Inner projections for two electrons on a 3-sphere, with screened Coulomb repulsion

Two electrons on the surface of a 3-sphere in ℝ⁴ have H = −½(∇₁² + ∇₂²) + V, with V = 20/(r + r³) along the chord r, for unit radius. E is the lowest level of symmetry ³D°, whose states are functions of r times (x₁y₂ − x₂y₁)(z₁ + z₂) + (x₁z₂ − x₂z₁)(y₁ + y₂).

Bounds are rounded outwards (lower ones down, upper ones up). Gaps come from the printed numbers.

Write the state as f(r) times the free state with orbital momenta 1 and 2. On f, H = 11/2 + K + V, and means ⟨…⟩ have the weight r⁴(4 − r²)^(5/2) on [0, 2]. Here Krᵏ = ¼k(k + 10) rᵏ − k(k + 3) rᵏ⁻², so Kr = −4/r + (11/4)r and Kr² = −10 + 6r². Its levels are 0, 6, 14, … ⟨Krᵏ⟩ = 0 and ⟨r⟩ = μ = (8192/2079)/π ≈ 1.254254 give ⟨r⁻¹⟩ = (11/16)μ, ⟨r²⟩ = 5/3, ⟨r³⟩ = (24/13)μ, ⟨r⁴⟩ = 10/3, ⟨r⁵⟩ = (256/65)μ, ⟨r⁶⟩ = 15/2 and ⟨r⁷⟩ = (2048/221)μ.

Schwarz's inequality gives V ≥ |g⟩⟨g|/⟨g²/V⟩ for any g. Choosing g = (K − ε)f makes this weaker repulsion solvable: it lifts as many of K's levels above ε as the quadratic form G = ⟨fg⟩ + ⟨g²/V⟩ has negative directions. Try f = 1 + 5r, with Kf = −20/r + (55/4)r and 1/V = (r + r³)/20:
⟨f²⟩ = ⟨1 + 10r + 25r²⟩ = 1 + 10μ + 125/3 = 128/3 + 10μ
⟨f Kf⟩ = ⟨−20/r − 100 + (55/4)r + (275/4)r²⟩ = −(55/4)μ − 100 + (55/4)μ + 1375/12 = 175/12
⟨(r + r³)f²⟩ = ⟨r + 10r² + 26r³ + 10r⁴ + 25r⁵⟩ = μ + 50/3 + 48μ + 100/3 + (1280/13)μ = 50 + (1917/13)μ
⟨(r + r³)f Kf⟩ = ⟨−20 − 100r − (25/4)r² − (125/4)r³ + (55/4)r⁴ + (275/4)r⁵⟩ = 185/12 + (1470/13)μ
⟨(r + r³)(Kf)²⟩ = ⟨400/r − 150r − (5775/16)r³ + (3025/16)r⁵⟩ = 275μ − 150μ − (17325/26)μ + (9680/13)μ = (5285/26)μ.
So G ≈ 27.331 − 70.934ε + 11.748ε², negative from 0.414 to 5.624. Hence E − 11/2 ≥ 5.624.

At ε = 5.678, one level must be lifted:
f = 1 − 2.1r + 6.3r²
g = 8.4/r − 68.678 + 6.1488r + 2.0286r²
⟨fg⟩ ≈ ⟨8.4/r − 86.318 + 203.2926r − 443.5553r² + 34.47738r³ + 12.78018r⁴⟩ ≈ −440.9183
⟨g²/V⟩ ≈ ⟨3.528/r − 57.68952 + 244.5264r − 98.21422r² + 228.9567r³ − 39.27736r⁴ − 11.83587r⁵ + 1.247346r⁶ + 0.2057609r⁷⟩ ≈ 440.8754.
G ≈ −0.0429 < 0, so E − 11/2 ≥ 5.678. Bazley's projection on 1, 2, 4, 8 and 16 of K's eigenfunctions gives 5.602, 5.6765, 5.678551, 5.6786132 and 5.67861577.

Building f from the first n of 1, r, r², …, with Rayleigh–Ritz in the same, encloses E − 11/2. Gaps are relative to V's shift of this level, about 5.68.
n | lower | upper | gap | time
2 | 5.62 | 5.79 | 3.0% | 40 ms
3 | 5.67845 | 5.67876 | 0.0055% | 10 ms
4 | 5.67853 | 5.67866 | 0.0023% | 20 ms
6 | 5.678616149 | 5.678616214 | 1.1×10⁻⁶% | 20 ms
So 11.178616149 ≤ E ≤ 11.178616214.